Moment hierarchy for the spin-1/2 Heisenberg model on the lonsdaleite lattice, J = (1, 1)

Spins 1/2 sit on the infinite lonsdaleite lattice (hexagonal diamond). Its 3D cell has four sites (A1 to A4), and A2(−1,0,0) is A2 shifted by (−1,0,0) cells. Each cell's eight bonds form two symmetry classes:
class 1, J₁ = 1: A1–A2, A1–A2(−1,0,0), A1–A2(0,1,0), A3–A4, A3–A4(−1,0,0), A3–A4(0,1,0) (making sheets)
class 2, J₂ = 1: A1–A3, A2–A4(0,0,−1) (making dimers)
H = Σ J Sᵢ·Sⱼ counts each bond once, with ħ = 1. Bound the ground-state energy per site, e.

Bounds and proved ranges are rounded outwards (lower ends down, upper ends up), and a tiny safety margin can shift even round values. Gaps and percentages come from the printed numbers.

Let c₁, c₂ be the means of ⟨S·S⟩ over each class. Then e = 1.5 c₁ + 0.5 c₂. Squares give a first bound. Their four-spin terms cancel by S×S = iS, and an unbonded pair is given its extreme S·S.
Let S be A1's spin, and L₁ the sum over A2, A2(−1,0,0), A2(0,1,0) and L₂ the spin of A3. For U = −3S − 0.5 L₁ − 0.5 L₂ + iS×(L₁ + L₂) and V = 1.5 + S·(L₁ + L₂),
  0 ≤ U†·U + V² = 9 + 10S·L₁ + 10S·L₂ + L₁² + 2L₁·L₂ + L₂².
On average S·L₁ = 3c₁, S·L₂ = c₂, L₁² ≤ 3.75, L₁·L₂ ≤ 0.75 and L₂² = 0.75, so 30c₁ + 10c₂ ≥ −15.
Multiplying by 0.05 gives e ≥ −0.7500.

Any state bounds e from above. These repeat a unit along the given cell vectors, perhaps with commuting or disjoint gates on top, so that interval arithmetic can evaluate them on the infinite lattice.
optimized unit | repeated by | e ≤
four unentangled spins | (1,0,0) (0,1,0) (0,0,1) | −0.5 + 10⁻⁶
four spins with 8 commuting gates exp(−iθSᶻSᶻ), one a bond, in local axes | (1,0,0) (0,1,0) (0,0,1) | −0.6394
one 12-site cluster | (2,1,0) (1,2,0) (0,0,1) | −0.5988
one 12-site cluster joined by three 4-site gates | (2,1,0) (1,2,0) (0,0,1) | −0.6510

The matrix ⟨P†Q⟩ over any list of operators is positive semidefinite in every state. A ground state averaged over symmetries keeps its energy, so entries can be equated under translations and 24 point operations, and many vanish or coincide by spin symmetries and time reversal. Optimizing over the remaining entries, or moments, is a semidefinite program, whose dual certificate is verified in interval arithmetic. The list is centred on A1, with 1 included, and reach is the sum of an operator's sites' distances from the centre, in bonds. For example, with A1, A2, A3 as sites 0 to 2, the matrix's real part, summed over components, includes
P \ Q | S₀ | S₁ | S₂ | iS₀×S₁ | iS₀×S₂
S₀ | 3/4 | c₁ | c₂ | −c₁ | −c₂
S₁ | c₁ | 3/4 | ⟨S₁·S₂⟩ | c₁ | 0
S₂ | c₂ | ⟨S₁·S₂⟩ | 3/4 | 0 | c₂
iS₀×S₁ | −c₁ | c₁ | 0 | 3/8 − (1/2)c₁ | (1/2)⟨S₁·S₂⟩
iS₀×S₂ | −c₂ | 0 | c₂ | (1/2)⟨S₁·S₂⟩ | 3/8 − (1/2)c₂

rung | operators added (how many) | moments | e ≥ | relative gap to −0.6510 | uncertified c₁, c₂ | seconds
1 | Sᵢ to reach 1 (5) | 4 | −1.5001 | 130% | −0.75, −0.75 | <0.1
2 | Sᵢ to reach 5 (153) | 144 | −1.5001 | 130% | −0.75, −0.75 | 0.3
3 | Sᵢ·Sⱼ on bonds to reach 5 (52) | 211 | −1.0001 | 54% | −0.50, −0.50 | 0.5
4 | Sᵢ×Sⱼ on bonds to reach 5 (52) | 345 | −0.6966 | 7.0% | −0.35, −0.35 | 0.9
5 | rank-2 SᵢSⱼ on bonds to reach 5 (52) | 345 | −0.6966 | 7.0% | −0.35, −0.35 | 1
6 | products of spins two steps apart to reach 2 (54) | 614 | −0.6849 | 5.2% | −0.34, −0.34 | 2
7 | three-spin products to reach 3 (72) | 1218 | −0.6805 | 4.5% | −0.34, −0.34 | 4
8 | Sᵢ·Sⱼ on bonds to reach 11 (384); Sᵢ×Sⱼ on bonds to reach 7 (116); rank-2 SᵢSⱼ on bonds to reach 7 (116); products of spins two steps apart to reach 4 (234); three-spin products to reach 5 (120) | 4421 | −0.6749 | 3.7% | −0.34, −0.34 | 79
Rank 2 is the symmetric traceless part of the tensor product, and pairs two steps apart get all three products. Three-spin products live on connected triples, as Sᵢ(Sⱼ·Sₖ) and Sᵢ·(Sⱼ×Sₖ). The levels of a three-arm star require 3c₁ ≥ −1.25, but rungs 1, 2 and 3 have −2.25, −2.25 and −1.50. Rung 4 has −1.05.

Starting from rung 7's −0.6805, each group of operators is either dropped or extended by one shell, and the extensions' gains were used to choose rung 8:
operators | e ≥ if dropped | next reach (how many) | moments | e ≥ if extended
Sᵢ | −0.6950 | 6 (249) | 1697 | −0.6799
Sᵢ·Sⱼ on bonds | −0.6805 | 7 (116) | 1416 | −0.6805
Sᵢ×Sⱼ on bonds | −0.6944 | 7 (116) | 1608 | −0.6778
rank-2 SᵢSⱼ on bonds | −0.6805 | 7 (116) | 1806 | −0.6805
products of spins two steps apart | −0.6837 | 4 (234) | 2145 | −0.6785
three-spin products | −0.6849 | 5 (120) | 1798 | −0.6792
Dropping Sᵢ costs most, 0.0145 or 49% of that rung's gap. Of the extensions that were run, that of Sᵢ×Sⱼ on bonds gains most, 0.0027 or 9.2% of that rung's gap. Adding Sᵢ·Sⱼ on bonds gained 0.5 at first, but none of that is lost by dropping them now.

Rung 8 raises the −0.7500 worked out above to −0.6749, with a separate certificate that isn't printed. So −0.6749 ≤ e ≤ −0.6510, which is 0.1510 to 0.1749 below the unentangled state's −0.5. Quantum Monte Carlo on 1024 sites at temperature 1/40 gives an uncertified −0.6559 ± 0.0001, 79% of the way from the lower bound to the upper. Minimizing and maximizing a mean under rung 7 and e ≤ −0.6510 bounds it too.
symmetry-averaged mean | rung 8, uncertified | best trial state | proved range
c₁ | −0.337 | −0.325 | −0.375 to −0.271
c₂ | −0.338 | −0.327 | −0.487 to −0.177
S·S on A1–A4 (2 steps) | 0.193 | not run | 0.096 to 0.234
S·S on A1–A1(1,0,0) (2 steps) | 0.193 | not run | 0.105 to 0.235
S·S on A1–A3(0,0,−1) (3 steps) | −0.193 | not run | −0.336 to 0.016
S·S on A1–A3(1,0,0) (3 steps) | −0.188 | not run | −0.262 to −0.058
S·S on A1–A4(1,1,0) (4 steps) | 0.183 | not run | not run

At other values of J₂, rung 7 and a state with commuting gates, its repeating unit and angles chosen afresh for each row, give these bounds, beside the rung's uncertified means:
J₂ | e ≥ | e ≤ | relative gap | c₁ | c₂ | S·S on A1–A4
0.25 | −0.5850 | −0.5421 | 7.9% | −0.38 | −0.16 | 0.13
0.5 | −0.6091 | −0.5697 | 6.9% | −0.37 | −0.23 | 0.17
0.75 | −0.6412 | −0.6020 | 6.5% | −0.36 | −0.29 | 0.18
1.25 | −0.7259 | −0.6820 | 6.4% | −0.32 | −0.39 | 0.19
1.5 | −0.7771 | −0.7300 | 6.5% | −0.30 | −0.43 | 0.19
2 | −0.8958 | −0.8422 | 6.4% | −0.25 | −0.52 | 0.17